Power iteration with two-sided bounds for atoms coupled to cavities on the complete bipartite graph of 3 + 4 sites

The bonds ⟨ij⟩ are 1–4, 1–5, 1–6, 1–7, 2–4, 2–5, 2–6, 2–7, 3–4, 3–5, 3–6, 3–7. N bosonic excitations hop by −Σ t(bᵢ†bⱼ + bⱼ†bᵢ). On sites 4, 5, 6 and 7 a two-level atom holds at most one, at energy δ, and elsewhere a cavity holds any number, at energy 0. Enclose the lowest eigenvalue E₀ for
  (a) N = 3; t = 1; δ = −1
  (b) N = 3; t = 1; δ = −4
  (c) N = 3; t = 1; δ = 1

Bounds are rounded outwards (lower ones down, upper ones up). Percentages come from the rounded numbers as printed.

(a) Use the symmetric wavefunction ψ of the N positions, labelled by the sites' occupations. A hop from a site with n bosons then carries a factor n. No off-diagonal element is positive, so by Perron–Frobenius some ground state is nonnegative and has every symmetry. Up to the site permutations (4 5 6 7), (1 2), (1 3) and (4 5), the amplitudes (with their weights) are ψ₁ on 3000000 (3), ψ₂ on 2100000 (18), ψ₃ on 2001000 (36), ψ₄ on 1110000 (6), ψ₅ on 1101000 (72), ψ₆ on 1001100 (108), ψ₇ on 0001110 (24). The weight w counts the configurations that share an amplitude, times N!/Π nᵢ!. H is symmetric for the squared norm Σ wψ², and ⟨H⟩ = Σ wψ(Hψ)/Σ wψ². On the amplitudes, H acts as
  (Hψ)₁ = −12ψ₃
  (Hψ)₂ = −4ψ₃ − 8ψ₅
  (Hψ)₃ = −ψ₁ − 2ψ₂ − ψ₃ − 6ψ₆
  (Hψ)₄ = −12ψ₅
  (Hψ)₅ = −2ψ₂ − ψ₄ − ψ₅ − 6ψ₆
  (Hψ)₆ = −2ψ₃ − 4ψ₅ − 2ψ₆ − 2ψ₇
  (Hψ)₇ = −9ψ₆ − 3ψ₇

For any positive ψ, E₀ lies between the least and the greatest ratio Hψ/ψ (Collatz–Wielandt), taken entry by entry. A well-chosen constant minus H amplifies the ground state, at least for the first few steps. Apply 2 − H repeatedly, removing common factors. Each row gives valid bounds, rounded outwards, with the first entry that sets each, and the best are kept:
ψ | Hψ | least ratio | greatest ratio
(1, 1, 1, 1, 1, 1, 1) | (−12, −12, −10, −12, −10, −10, −12) | −12.0000 (ψ₁) | −10.0000 (ψ₃)
(7, 7, 6, 7, 6, 6, 7) | (−72, −72, −63, −72, −63, −62, −75) | −10.7143 (ψ₇) | −10.2857 (ψ₁)
(86, 86, 75, 86, 75, 74, 89) | (−900, −900, −777, −900, −777, −776, −933) | −10.4865 (ψ₆) | −10.3600 (ψ₃)
The last ψ has ⟨H⟩ = (−232200 − 1393200 − 2097900 − 464400 − 4195800 − 6201792 − 1992888)/(22188 + 133128 + 202500 + 44376 + 405000 + 591408 + 190104) ≤ −10.4350.

Hence −10.4865 ≤ E₀ ≤ −10.4350, a gap of 0.69% of the trial energy's depth below the best unsymmetrized configuration (at −3). Numerically (uncertified) E₀ ≈ −10.4354, so the lower bound has over 99% of the slack.

(b) Now
  (Hψ)₁ = −12ψ₃
  (Hψ)₂ = −4ψ₃ − 8ψ₅
  (Hψ)₃ = −ψ₁ − 2ψ₂ − 4ψ₃ − 6ψ₆
  (Hψ)₄ = −12ψ₅
  (Hψ)₅ = −2ψ₂ − ψ₄ − 4ψ₅ − 6ψ₆
  (Hψ)₆ = −2ψ₃ − 4ψ₅ − 8ψ₆ − 2ψ₇
  (Hψ)₇ = −9ψ₆ − 12ψ₇

Apply −6 − H repeatedly:
ψ | Hψ | least ratio | greatest ratio
(1, 1, 1, 1, 1, 1, 1) | (−12, −12, −13, −12, −13, −16, −21) | −21.0000 (ψ₇) | −12.0000 (ψ₁)
(6, 6, 7, 6, 7, 10, 15) | (−84, −84, −106, −84, −106, −152, −270) | −18.0000 (ψ₇) | −14.0000 (ψ₁)
(12, 12, 16, 12, 16, 23, 45) | (−192, −192, −238, −192, −238, −370, −747) | −16.6000 (ψ₇) | −14.8750 (ψ₃)
(120, 120, 142, 120, 142, 232, 477) | (−1704, −1704, −2320, −1704, −2320, −3662, −7812) | −16.3774 (ψ₇) | −14.2000 (ψ₁)
The last ψ has ⟨H⟩ = −222287328/13840200 ≤ −16.0609.

Hence −16.3774 ≤ E₀ ≤ −16.0609, a gap of 7.8% of the trial energy's depth below the best unsymmetrized configuration (at −12). Numerically E₀ ≈ −16.0760, so the lower bound has 95% of the slack.

(c) Now
  (Hψ)₁ = −12ψ₃
  (Hψ)₂ = −4ψ₃ − 8ψ₅
  (Hψ)₃ = −ψ₁ − 2ψ₂ + ψ₃ − 6ψ₆
  (Hψ)₄ = −12ψ₅
  (Hψ)₅ = −2ψ₂ − ψ₄ + ψ₅ − 6ψ₆
  (Hψ)₆ = −2ψ₃ − 4ψ₅ + 2ψ₆ − 2ψ₇
  (Hψ)₇ = −9ψ₆ + 3ψ₇

Apply 2 − H repeatedly:
ψ | Hψ | least ratio | greatest ratio
(1, 1, 1, 1, 1, 1, 1) | (−12, −12, −8, −12, −8, −6, −6) | −12.0000 (ψ₁) | −6.0000 (ψ₆)
(7, 7, 5, 7, 5, 4, 4) | (−60, −60, −40, −60, −40, −30, −24) | −8.5715 (ψ₁) | −6.0000 (ψ₇)
(37, 37, 25, 37, 25, 19, 16) | (−300, −300, −200, −300, −200, −144, −123) | −8.1082 (ψ₁) | −7.5789 (ψ₆)
(374, 374, 250, 374, 250, 182, 155) | (−3000, −3000, −1964, −3000, −1964, −1446, −1173) | −8.0214 (ψ₁) | −7.5677 (ψ₇)
The last ψ has ⟨H⟩ = −116108136/14680644 ≤ −7.9089.

Hence −8.0214 ≤ E₀ ≤ −7.9089, a gap of 1.4% of the trial energy's depth below the best unsymmetrized configuration (at 0). Numerically E₀ ≈ −7.9098, so the lower bound has over 99% of the slack.